Lower bounds from smaller clusters, for charges (−2, +4, +1, −3) of masses (10, 1, 1, 1) in a plane

Four point charges move in a continuous plane, with H = Σ pᵢ²/2mᵢ + Σᵢ<ⱼ qᵢqⱼ/rᵢⱼ and ħ = 1. Particles 1 to 4 have charges −2, +4, +1, −3 and masses 10, 1, 1, 1. E is the bottom of the spectrum, at zero total momentum. Labels such as 12 name groups of particles. Bound E by splitting H.

Bounds are rounded outwards (lower ones down, upper ones up). Gaps, and percentages of them, come from the printed numbers.

If H is split into pieces, E is at least the sum of their ground energies. An attraction −g/r with kinetic energy νk²/2, where the momentum k is conjugate to the separation, has the ground energy −2g²/ν. An isolated pair has ν = 1/mᵢ + 1/mⱼ:
attracting pairs | g | ν | energy alone
12 | 8 | 1.1 | −116.4
13 | 2 | 1.1 | −80/11
24 | 12 | 2 | −144
34 | 3 | 2 | −9

Drop the repulsions (14, 23) and divide each particle's kinetic energy equally among its attractions. Rounded down, the pairs get ν₁₂ = ν₁₃ = 0.55; ν₂₄ = ν₃₄ = 1, so E ≥ −2[64/0.55 + 4/0.55 + 144/1 + 9/1] ≥ −553.28. Better, particle 1 gives all to 12; 2 gives 0.74 to 12 and 0.26 to 24; 3 gives 0.4 to 13 and 0.6 to 34; 4 gives all to 24. Then ν₁₂ = 0.84; ν₁₃ = 0.4; ν₂₄ = 1.26; ν₃₄ = 0.6, and E ≥ −2[64/0.84 + 4/0.4 + 144/1.26 + 9/0.6] ≥ −430.96.

At zero total momentum p₁ can be eliminated, and any combination Σcₙpₙ with cⱼ − cᵢ = 1 (and c₁ = 0) is conjugate to the separation of i and j. A semidefinite program picks
k₁₂ = p₂ + 0.18p₃ + 0.5p₄, ν₁₂ = 0.921
k₁₃ = 0.04p₂ + p₃ + 0.07p₄, ν₁₃ = 0.518
k₂₄ = −0.31p₂ + 0.1p₃ + 0.69p₄, ν₂₄ = 1.742
k₃₄ = 0.05p₂ − 0.79p₃ + 0.21p₄, ν₃₄ = 0.844
To three decimals, Σνk² is 1.091p₂² + 1.092p₃² + 1.099p₄² + 0.198p₂·p₃ + 0.196p₂·p₄ + 0.199p₃·p₄, and twice the kinetic energy is 1.1p₂² + 1.1p₃² + 1.1p₄² + 0.2p₂·p₃ + 0.2p₂·p₄ + 0.2p₃·p₄. Unrounded, the latter minus the former is positive semidefinite. So E ≥ −2[64/0.921 + 4/0.518 + 144/1.742 + 9/0.844] ≥ −341.08.

A triple can also keep part of a repulsion. Each takes a positive part of the kinetic form, which fixes its three ν (rounded here, with their shares of the isolated values; the rest of each is spent in triples that lack that pair). Its energy is at least inf (hφ)/φ for its Hamiltonian h and any φ > 0 (Barta). Here log φ is a polynomial of 255 terms in compactified distances, and Bernstein expansions verify the infimum. With optimized shares:
123: potential −0.96/r₁₂ − 2/r₁₃ + 1.72/r₂₃, with ν₁₂ = 0.1338 (12%), ν₁₃ = 0.5391 (49%), ν₂₃ = 0.4252 (21%). Its pair 13 alone would have −14.84, and the triple is above −15.036.
124: potential −7.04/r₁₂ − 10.8/r₂₄ + 6/r₁₄, with ν₁₂ = 0.9638 (88%), ν₂₄ = 1.7795 (89%), ν₁₄ = 0.8314 (76%). Its pair 24 alone would have −131.1, and the triple is above −163.792.
234: potential −1.2/r₂₄ − 3/r₃₄ + 2.28/r₂₃, with ν₂₄ = 0.2145 (11%), ν₃₄ = 1.1095 (55%), ν₂₃ = 0.5253 (26%). Its pair 34 alone would have −16.22, and the triple is above −16.468.
No attraction goes to 134. So E ≥ −15.036 − 163.792 − 16.468 ≥ −195.30.

From above, 200 correlated Gaussians give E ≤ −190.16, in ball arithmetic. Relative to that energy:
pieces | E ≥ | gap | seconds
pairs, equal shares | −553.28 | 191% | –
pairs, tuned shares | −430.96 | 127% | –
pairs, mixed momenta | −341.08 | 79% | 0.03
triples | −195.30 | 2.7% | 180
Thus −195.30 ≤ E ≤ −190.16, from the row for triples. Triples close 97% of the gap that pairs leave.

The rest is uncertified. The triples' own trial energies add up to −193.35, so up to about 38% of their gap comes from bounding them, and the rest from the splitting. With the repulsions dropped, the best triples would give about −328. In the Gaussian state the repulsion is 75.0 (14) and 14.9 (23), or 60% of the pairs' gap of 150.92. Each triple's mean in that state exceeds its bound. The last column is the loss, relative to |E|, of the best splitting without that triple and its copies.
triple | mean | excess, over all copies | loss without it
123 | −13.589 | 1.447 | 2.2%
124 | −162.106 | 1.686 | 56%
234 | −14.468 | 2.000 | 6.3%

The relaxations' optimal ⟨1/r⟩, beside the Gaussian state's:
pairs | coupling | pairs' optimum | triples' optimum | Gaussians
12 | −8 | 34.7 | 25 | 25.6
13 | −2 | 15.4 | 6.3 | 4.05
14 | +6 | dropped | 12 | 12.5
23 | +4 | dropped | 4.2 | 3.72
24 | −12 | 27.6 | 20 | 20.4
34 | −3 | 14.2 | 5.9 | 3.97